One electron on the bare nuclei of C₂H₃NO₂ (SMILES C=C[N+](=O)[O-])

The 8 nuclei of C₂H₃NO₂ are fixed by this idealized Z-matrix, in bohr and degrees:
C1
C2 C1 2.55
N3 C2 2.75 C1 120
O4 N3 2.35 C2 116 C1 180
O5 N3 2.35 C2 119 C1 0
H6 C1 2.05 C2 123 N3 0
H7 C1 2.05 C2 120 N3 180
H8 C2 2.05 C1 128 H6 180
One nonrelativistic electron in ℝ³ has H = −½Δ − Σ Zᵢ/rᵢ in atomic units. We enclose the deepest levels of this ion, C₂H₃NO₂³⁷⁺.

Bounds are rounded outwards (lower ones down, upper ones up). Percentages come from the printed numbers.

Near a nucleus Z, the other 7 attract by Φ + U₁ + U₂ + …, where the multipole Uₗ has the angular mean square (Mₗrˡ)²/(2l+1), so M₁ is the field. Its 1s level should be near e = −Z²/2 − Φ. Distances are shown rounded, but all sums use them unrounded.
C1: Φ = 6/2.55 + 7/4.59 + 8/6.65 + 8/5.17 + 2×1/2.05 + 1/4.14 ≈ 7.846, so e ≈ −25.846. The fields, 0.92 from C2, 0.33 from N3, 0.30 from O5, 0.24 from H6 and 3 more, combine to M₁ = 1.42; M₂ = 0.471 and M₃ = 0.207.
C2: Φ = 6/2.55 + 7/2.75 + 8/4.33 + 8/4.40 + 1/4.05 + 1/3.99 + 1/2.05 ≈ 9.550, so e ≈ −27.550. The fields, 0.93 from N3, 0.92 from C1, 0.43 from O4, 0.41 from O5 and 3 more, combine to M₁ = 1.24; M₂ = 0.583 and M₃ = 0.262.
N3: Φ = 6/4.59 + 6/2.75 + 2×8/2.35 + 1/5.08 + 1/6.46 + 1/3.999 ≈ 10.899, so e ≈ −35.399. The fields, 1.4 from O4, 1.4 from O5, 0.79 from C2, 0.28 from C1 and 3 more, combine to M₁ = 0.223; M₂ = 0.868 and M₃ = 0.500.
O4: Φ = 6/6.65 + 6/4.33 + 7/2.35 + 8/4.17 + 1/7.40 + 1/8.32 + 1/4.55 ≈ 7.661, so e ≈ −39.661. The fields, 1.3 from N3, 0.46 from O5, 0.32 from C2, 0.14 from C1 and 3 more, combine to M₁ = 2.12; M₂ = 0.672 and M₃ = 0.245.
O5: Φ = 6/5.17 + 6/4.40 + 7/2.35 + 8/4.17 + 1/4.67 + 1/7.22 + 1/6.11 ≈ 7.939, so e ≈ −39.939. The fields, 1.3 from N3, 0.46 from O4, 0.31 from C2, 0.22 from C1 and 3 more, combine to M₁ = 2.09; M₂ = 0.649 and M₃ = 0.242.

Cutting space into disjoint balls and their exterior, with Neumann conditions, lowers every level. For a nucleus alone in a ball of radius d, the slopes of hydrogen's regular s and p solutions at Zd give floors, in units of Z²: O (d = 0.9) has its first two levels above −0.501×64 and −0.167×64; N (d = 0.8) has its first two levels above −0.503×49 and −0.181×49; C (d = 0.9) has its first two levels above −0.504×36 and −0.183×36; H (d = 0.6) has no level under −2.557. In N3's ball the others attract by at most Σ Z/(distance − 0.8) ≈ 6/3.79 + 6/1.95 + 2×8/1.55 + 1/4.28 + 1/5.66 + 1/3.20, which rounds up to 15.8. The exterior's potential is harmonic, so it is lowest on some ball's surface. For each ball, here are that attraction, the floors under its first two levels, and the floor under the potential on its surface.
ball | others | first | second | surface
C1 | 10.9 | −29.1 | −17.5 | −17.6
C2 | 13.6 | −31.8 | −20.2 | −20.3
N3 | 15.8 | −40.5 | −24.7 | −24.6
O4 | 10.7 | −42.8 | −21.4 | −19.6
O5 | 11.1 | −43.2 | −21.8 | −20.0
H8 (the worst H) | 11.8 | −14.4 | – | −13.5
So at most 5 levels lie under ρ = −24.7, set by N3's second level, and the ground energy is at least −43.2, against −722 for the united atom.

With that count, Temple's lower bound lies about σ²/(−24.7 − e) under the energy of a trial function with variance σ². A plain 1s has σ² ≈ M₁²/Z² + 9M₂²/2Z⁴ + 45M₃²/Z⁶. The factor 1 + Σ Uₗ(1/(lZ²) + r/((l+1)Z)), over l ≤ L, cancels those multipoles and gains about 9M₁²/4Z⁴ + 15M₂²/2Z⁶ + 525M₃²/8Z⁸.
C1: σ² ≈ 1.42²/36 + 0.471²/288 + 0.207²/1037 ≈ 0.057, and with every remainder bounded it is at most 0.057, costing 0.057/1.15 = 0.050. Polarizing gains 0.0035 + 3.6×10⁻⁵ + 1.7×10⁻⁶, and leaves σ² ≤ 0.0013, 0.00019, 0.00014 for L = 1, 2, 3.
C2: σ² ≈ 1.24²/36 + 0.583²/288 + 0.262²/1037 ≈ 0.044, and with every remainder bounded it is at most 0.045, costing 0.045/2.85 = 0.016. Polarizing gains 0.0027 + 5.5×10⁻⁵ + 2.7×10⁻⁶, and leaves σ² ≤ 0.0015, 0.00017, 8.0×10⁻⁵ for L = 1, 2, 3.
N3: σ² ≈ 0.223²/49 + 0.868²/534 + 0.500²/2614 ≈ 0.0025, and with every remainder bounded it is at most 0.0026, costing 0.0026/10.7 = 0.00024. Polarizing gains 4.7×10⁻⁵ + 4.8×10⁻⁵ + 2.8×10⁻⁶, and leaves σ² ≤ 0.0016, 0.00012, 6.0×10⁻⁶ for L = 1, 2, 3.
O4: σ² ≈ 2.12²/64 + 0.672²/910 + 0.245²/5825 ≈ 0.071, and with every remainder bounded it is at most 0.071, costing 0.071/15.0 = 0.0047. Polarizing gains 0.0025 + 1.3×10⁻⁵ + 2.3×10⁻⁷, and leaves σ² ≤ 0.00076, 6.6×10⁻⁵, 5.0×10⁻⁵ for L = 1, 2, 3.
O5: σ² ≈ 2.09²/64 + 0.649²/910 + 0.242²/5825 ≈ 0.069, and with every remainder bounded it is at most 0.069, costing 0.069/15.2 = 0.0045. Polarizing gains 0.0024 + 1.2×10⁻⁵ + 2.3×10⁻⁷, and leaves σ² ≤ 0.00071, 6.3×10⁻⁵, 4.7×10⁻⁵ for L = 1, 2, 3.

Lehmann's method treats the 5 functions together: if (H−λ)(H−ρ) is negative on the span of m of them, m levels lie between λ and ρ. Terms between sites are bounded by Cauchy–Schwarz. This and Ritz's upper bounds take 0.5 s of interval arithmetic. The table has each level's enclosure without polarization, its widths before rounding as L grows, and the best enclosure.
level | near | L=0 | widths at L=1, 2, 3 | best | width/Φ
1 | O5 | [−39.9437, −39.9391] | 5×10⁻⁵, 4×10⁻⁶, 3×10⁻⁶ | [−39.941550, −39.941547] | 4×10⁻⁵%
2 | O4 | [−39.6653, −39.6605] | 5×10⁻⁵, 4×10⁻⁶, 3×10⁻⁶ | [−39.663007, −39.663003] | 5×10⁻⁵%
3 | N3 | [−35.39893, −35.39868] | 0.0001, 1×10⁻⁵, 6×10⁻⁷ | [−35.3987816, −35.3987808] | 7×10⁻⁶%
4 | C2 | [−27.566, −27.549] | 0.0005, 6×10⁻⁵, 3×10⁻⁵ | [−27.55252, −27.55249] | 0.0003%
5 | C1 | [−25.897, −25.846] | 0.001, 0.0002, 0.0001 | [−25.8499, −25.8497] | 0.003%

The O levels spread over at least 0.278, from O5 up to O4. The C levels spread over at least 1.70, from C2 up to C1. To more digits C1's e is in [−25.8462303, −25.8462302], so level 5 lies between 0.00346 and 0.00367 below it. The balls' −43.2 was 8.2% too low.